Mean-field theory and entanglement in a compass model in a field on a tree of five sites

Each site has a spin ½ with Pauli matrices X, Y, Z, and a string is a product of these. Is the lowest energy of a product of single-site states also a lower bound on the lowest eigenvalue E₀?
  (a) H = −2Z₁Z₂ − 2X₂X₃ − Y₂Y₄ − 2X₄X₅ − Y₁ − Y₂ − Y₃ − Y₄ − Y₅
  (b) H = −3Y₁Y₂ − 3X₂X₃ − 3Z₂Z₄ − 3X₄X₅ − 2Y₁ − 2Y₂ − 2Y₃ − 2Y₄ − 2Y₅

Bounds are rounded outwards (lower ones down, upper ones up). Percentages come from the rounded numbers as printed.

(a) Such a product, with Bloch vectors (xᵢ, yᵢ, zᵢ), has the energy E = −2z₁z₂ − 2x₂x₃ − y₂y₄ − 2x₄x₅ − y₁ − y₂ − y₃ − y₄ − y₅. Each vector has length at most 1, so with one Lagrange multiplier for each site,
  L = 2(y₁² + z₁²) + 3(x₂² + y₂² + z₂²) + 2(x₃² + y₃²) + 3(x₄² + y₄²) + 2(x₅² + y₅²) ≤ 12,
and completing the squares gives
  2E + L + 5/2 = 2(−x₂ + x₃)² + x₂² + 2(−x₄ + x₅)² + x₄² + 2(z₁ − z₂)² + z₂² + (1/2)(2y₁ − 1)² + (1/2)(2y₃ − 1)² + (1/2)(2y₅ − 1)² + (1/3)(3y₂ − y₄ − 1)² + (2/3)(2y₄ − 1)².
So every product of single-site states, and every mixture of them, has E ≥ −(12 + 5/2)/2 = −29/4 = −7.25.

Now allow entanglement, and take these blocks side by side (unnormalized, with Z = 1 on ↑):
  −2i|↑↑↑⟩ + 3|↑↑↓⟩ + 2|↑↓↑⟩ + i|↑↓↓⟩ + |↓↑↑⟩ + 2i|↓↑↓⟩ + 3i|↓↓↑⟩ − 2|↓↓↓⟩ on sites 1, 2 and 3, with ⟨Y₁⟩ = ⟨Y₃⟩ = 8/9, ⟨Y₂⟩ = 7/9, ⟨Z₁Z₂⟩ = ⟨X₂X₃⟩ = 4/9
  −i|↑↑⟩ + 2|↑↓⟩ + 2|↓↑⟩ + i|↓↓⟩ on sites 4 and 5, with ⟨Y₄⟩ = ⟨Y₅⟩ = 4/5, ⟨X₄X₅⟩ = 3/5
A term's mean is the product of its parts' means in the blocks. This gives ⟨H⟩ = −2·(4/9) − 2·(4/9) − (7/9)·(4/5) − 2·(3/5) − 8/9 − 7/9 − 8/9 − 4/5 − 4/5 = −349/45 ≤ −7.7555. That is 7.0% deeper than the bound on products. So mean-field theory gives no lower bound, and every ground state is entangled.

On any set of mutually anticommuting strings P, Σ⟨P⟩² ≤ 1, because the operator Σ⟨P⟩P has the mean Σ⟨P⟩² and squares to that same number. These inequalities can be added with weights. The weighted sets
  3 × {Z₁Z₂, Y₁}
  4 × {Z₁Z₂, X₂X₃, Y₂}
  3 × {X₂X₃, Y₃}
  4 × {Z₁Z₂, X₂X₃, Y₂Y₄}
  4 × {X₄X₅, Y₄}
  4 × {X₄X₅, Y₅}
add up to 11⟨Z₁Z₂⟩² + 11⟨X₂X₃⟩² + 4⟨Y₂Y₄⟩² + 8⟨X₄X₅⟩² + 3⟨Y₁⟩² + 4⟨Y₂⟩² + 3⟨Y₃⟩² + 4⟨Y₄⟩² + 4⟨Y₅⟩² ≤ 22. By Cauchy–Schwarz, with each squared coupling divided by its coefficient in that sum,
  ⟨H⟩² ≤ 22·(4/11 + 4/11 + 1/4 + 4/8 + 1/3 + 1/4 + 1/3 + 1/4 + 1/4) = 191/3,
so all states have ⟨H⟩ ≥ −7.9792.

Hence −7.9792 ≤ E₀ ≤ −7.7555, a gap of 2.9% of the trial energy's depth below the spectrum's mean (at 0). Numerically (uncertified) E₀ ≈ −7.7947, so the lower bound has 82% of the slack.

(b) Here E = −3y₁y₂ − 3x₂x₃ − 3z₂z₄ − 3x₄x₅ − 2y₁ − 2y₂ − 2y₃ − 2y₄ − 2y₅. With
  L = 5y₁² + 5(x₂² + y₂² + z₂²) + 2(x₃² + y₃²) + 3(x₄² + y₄² + z₄²) + 3(x₅² + y₅²) ≤ 18,
we have
  2E + L + 26/3 = 3(x₄ − x₅)² + 2(y₃ − 1)² + 3(−z₂ + z₄)² + 2z₂² + (1/2)(−3x₂ + 2x₃)² + (1/2)x₂² + (1/3)(3y₄ − 2)² + (1/3)(3y₅ − 2)² + (1/5)(5y₁ − 3y₂ − 2)² + (16/5)(y₂ − 1)².
So every product of single-site states has E ≥ −(18 + 26/3)/2 = −40/3 ≥ −13.3334.

Now allow entanglement, and start from the state with Y₁ = Y₂ = Y₃ = Y₄ = Y₅ = 1. With c = cos θ and s = sin θ, U = exp(iθG/2) has U†PU = cP + i·sPG if P anticommutes with G. Apply U in turn for
  G = Z₄X₅, c₁ = 4/5, s₁ = 3/5
  G = X₂Z₃, c₂ = 12/13, s₂ = 5/13
  G = X₂Z₄, c₃ = 24/25, s₃ = −7/25
Only products of the fixed strings have nonzero means in the starting state, so ⟨Y₁Y₂⟩ = ⟨Y₂⟩ = c₂c₃ = 288/325, ⟨X₂X₃⟩ = s₂ = 5/13, ⟨Z₂Z₄⟩ = −c₂s₃ = 84/325, ⟨X₄X₅⟩ = s₁c₃ = 72/125, ⟨Y₁⟩ = 1, ⟨Y₃⟩ = c₂ = 12/13, ⟨Y₄⟩ = c₁c₃ = 96/125, ⟨Y₅⟩ = c₁ = 4/5. This gives ⟨H⟩ = −3·(288/325) − 3·(5/13) − 3·(84/325) − 3·(72/125) − 2 − 2·(288/325) − 2·(12/13) − 2·(96/125) − 2·(4/5) ≤ −15.0701. That is 13% deeper than the bound on products, so the ground state is entangled.

The weighted sets
  4 × {Y₁}
  4 × {X₂X₃, Y₃}
  7 × {Y₁Y₂, X₂X₃, Z₂Z₄}
  5 × {X₂X₃, Z₂Z₄, Y₂}
  5 × {Z₂Z₄, X₄X₅, Y₄}
  5 × {X₄X₅, Y₅}
add up to 7⟨Y₁Y₂⟩² + 16⟨X₂X₃⟩² + 17⟨Z₂Z₄⟩² + 10⟨X₄X₅⟩² + 4⟨Y₁⟩² + 5⟨Y₂⟩² + 4⟨Y₃⟩² + 5⟨Y₄⟩² + 5⟨Y₅⟩² ≤ 30. By Cauchy–Schwarz,
  ⟨H⟩² ≤ 30·(9/7 + 9/16 + 9/17 + 9/10 + 4/4 + 4/5 + 4/4 + 4/5 + 4/5) = 219273/952,
so all states have ⟨H⟩ ≥ −15.1766.

Hence −15.1766 ≤ E₀ ≤ −15.0701, a gap of 0.71% of the trial energy's depth below the spectrum's mean (at 0). Numerically E₀ ≈ −15.1117, so the lower bound has 61% of the slack.